A one-dimensional mixture of four Bose gases with contact repulsion

Spinless particles fill an infinite line, with ħ = 1, total density 1 and pair potentials λc δ(x − x′). We bound the ground-state energy per particle, E, at λ = 0.05, 0.2, 0.5 and 10.

Species | Density | Mass | c with A | c with B | c with C | c with D
A (boson) | 0.3 | 1 | 6 | 4 | 3 | 3
B (boson) | 0.2 | 1 | 4 | 2 | 1 | 4
C (boson) | 0.2 | 1 | 3 | 1 | 4 | 5
D (boson) | 0.3 | 1 | 3 | 4 | 5 | 3

Bounds on E and e(γ) are rounded outwards (lower ones down, upper ones up). Gaps come from the printed numbers.

A Lieb–Liniger gas of density n, inverse mass μ and coupling g has the energy density μn³e(γ)/2, with γ = g/(μn). Here e rises from γ at weak coupling to π²/3, and is enclosed from its integral equation, at the unrounded γ. The lowest state of any symmetry is bosonic, so this is a lower bound for any set of species that share μ and g. Split H into such pieces, where the μ's of those that hold a species add to at most its 1/mass, and the g's of those that hold a pair to at most its λc. The pieces' energies add to a lower bound.

λ | Piece | n | μ | g | γ | e(γ) ≥ | Energy
0.05 | ABCD | 1 | 0.29 | 0.05 | 0.172 | 0.1439 | 0.02087
0.05 | ABD | 0.8 | 0.23 | 0.05 | 0.272 | 0.2163 | 0.01274
0.05 | ACD | 0.8 | 0.23 | 0.05 | 0.272 | 0.2163 | 0.01274
0.05 | AC | 0.5 | 0.13 | 0.05 | 0.769 | 0.5206 | 0.00423
0.05 | A | 0.3 | 0.12 | 0.1 | 2.78 | 1.292 | 0.00209
0.05 | C | 0.2 | 0.35 | 0.05 | 0.714 | 0.4906 | 0.00069
So E ≥ 0.0533. Unused coupling: AB 0.1, BD 0.1, CD 0.15.
0.2 | ABCD | 1 | 0.34 | 0.2 | 0.588 | 0.4189 | 0.07121
0.2 | ABD | 0.8 | 0.26 | 0.2 | 0.962 | 0.6201 | 0.04127
0.2 | ACD | 0.8 | 0.24 | 0.2 | 1.04 | 0.6593 | 0.04051
0.2 | AC | 0.5 | 0.12 | 0.2 | 3.33 | 1.435 | 0.01076
0.2 | A | 0.3 | 0.04 | 0.4 | 33.3 | 2.929 | 0.00158
0.2 | C | 0.2 | 0.3 | 0.2 | 3.33 | 1.435 | 0.00172
So E ≥ 0.1670. Unused coupling: AB 0.4, BD 0.4, CD 0.6.
0.5 | ABCD | 1 | 0.37 | 0.5 | 1.35 | 0.8000 | 0.1480
0.5 | ABD | 0.8 | 0.25 | 0.43 | 2.15 | 1.101 | 0.0705
0.5 | ACD | 0.8 | 0.31 | 0.567 | 2.29 | 1.145 | 0.0909
0.5 | AC | 0.5 | 0.07 | 0.433 | 12.4 | 2.454 | 0.0107
0.5 | B | 0.2 | 0.38 | 0.07 | 0.921 | 0.5998 | 0.0009
0.5 | C | 0.2 | 0.25 | 0.5 | 10.0 | 2.310 | 0.0023
0.5 | D | 0.3 | 0.07 | 0.003 | 0.143 | 0.1212 | 0.0001
So E ≥ 0.323. Unused coupling: AA 1.07, AB 1.07, AD 0.003, BD 1.07, CD 1.433.
10 | ABCD | 1 | 0.95 | 10 | 10.5 | 2.346 | 1.1144
10 | ABD | 0.8 | 0.0031 | 1.2 | 484 | 3.262 | 0.0026
10 | ACD | 0.8 | 0.0452 | 18.8 | 520 | 3.264 | 0.0378
10 | A | 0.3 | 0.0017 | 30 | 58800 | 3.288 | 0.0001
10 | B | 0.2 | 0.0469 | 8.8 | 938 | 3.275 | 0.0006
10 | C | 0.2 | 0.0048 | 11.2 | 11700 | 3.288 | 0.0001
So E ≥ 1.155. Unused coupling: AB 28.8, AC 1.2, BD 28.8, CD 21.2.

From above, a group of species shares one Lieb–Liniger wavefunction, with μ averaged over its particles and g over its pairs. Groups that overlap are independent, and add the mean field λc n n′ for each two of their species. Separate domains divide the line; n is then the density inside one, and its energy is weighted by its share.

λ | Group | Domain (share) | n | μ | g | γ | e(γ) ≤ | Energy
0.05 | AD | 1 (0.67) | 60/67 | 1 | 3/16 | 0.209 | 0.1716 | 0.04128
0.05 | B | 2 (0.33) | 20/33 | 1 | 0.1 | 0.165 | 0.1384 | 0.00508
0.05 | C | 2 (0.33) | 20/33 | 1 | 0.2 | 0.330 | 0.2566 | 0.00943
Mean field adds 0.00606, so E ≤ 0.0619.
0.2 | AD | 1 (0.67) | 60/67 | 1 | 0.75 | 0.838 | 0.5570 | 0.13401
0.2 | B | 2 (0.33) | 20/33 | 1 | 0.4 | 0.660 | 0.4604 | 0.01691
0.2 | C | 2 (0.33) | 20/33 | 1 | 0.8 | 1.32 | 0.7867 | 0.02890
Mean field adds 0.02424, so E ≤ 0.2041.
0.5 | AD | 1 (0.67) | 60/67 | 1 | 1.875 | 2.09 | 1.083 | 0.2606
0.5 | B | 2 (0.33) | 20/33 | 1 | 1 | 1.65 | 0.9220 | 0.0339
0.5 | C | 2 (0.33) | 20/33 | 1 | 2 | 3.30 | 1.428 | 0.0525
Mean field adds 0.0606, so E ≤ 0.408.
10 | AD | 1 (0.61) | 60/61 | 1 | 37.5 | 38.1 | 2.9711 | 0.8623
10 | BC | 2 (0.39) | 40/39 | 1 | 20 | 19.5 | 2.7119 | 0.5706
So E ≤ 1.433.

Method | λ = 0.05 | λ = 0.2 | λ = 0.5 | λ = 10
E ≥, pieces of one species (0.03 s per λ) | 0.0175 | 0.0461 | 0.071 | 0.111
E ≥, pieces of up to two species (0.1 s) | 0.0379 | 0.1104 | 0.191 | 0.418
E ≥, pieces of up to three species (0.2 s) | 0.0503 | 0.1549 | 0.292 | 0.828
E ≥, pieces of up to four species (0.2 s) | 0.0533 | 0.1670 | 0.323 | 1.155
E ≤, all independent | 0.0811 | 0.3002 | 0.707 | 12.812
E ≤, one group | 0.0747 | 0.2464 | 0.489 | 1.477
E ≤, all apart | 0.0768 | 0.2492 | 0.487 | 1.466
E ≤, best grouping | 0.0619 | 0.2041 | 0.408 | 1.433
best gap/upper bound | 14% | 18% | 21% | 19%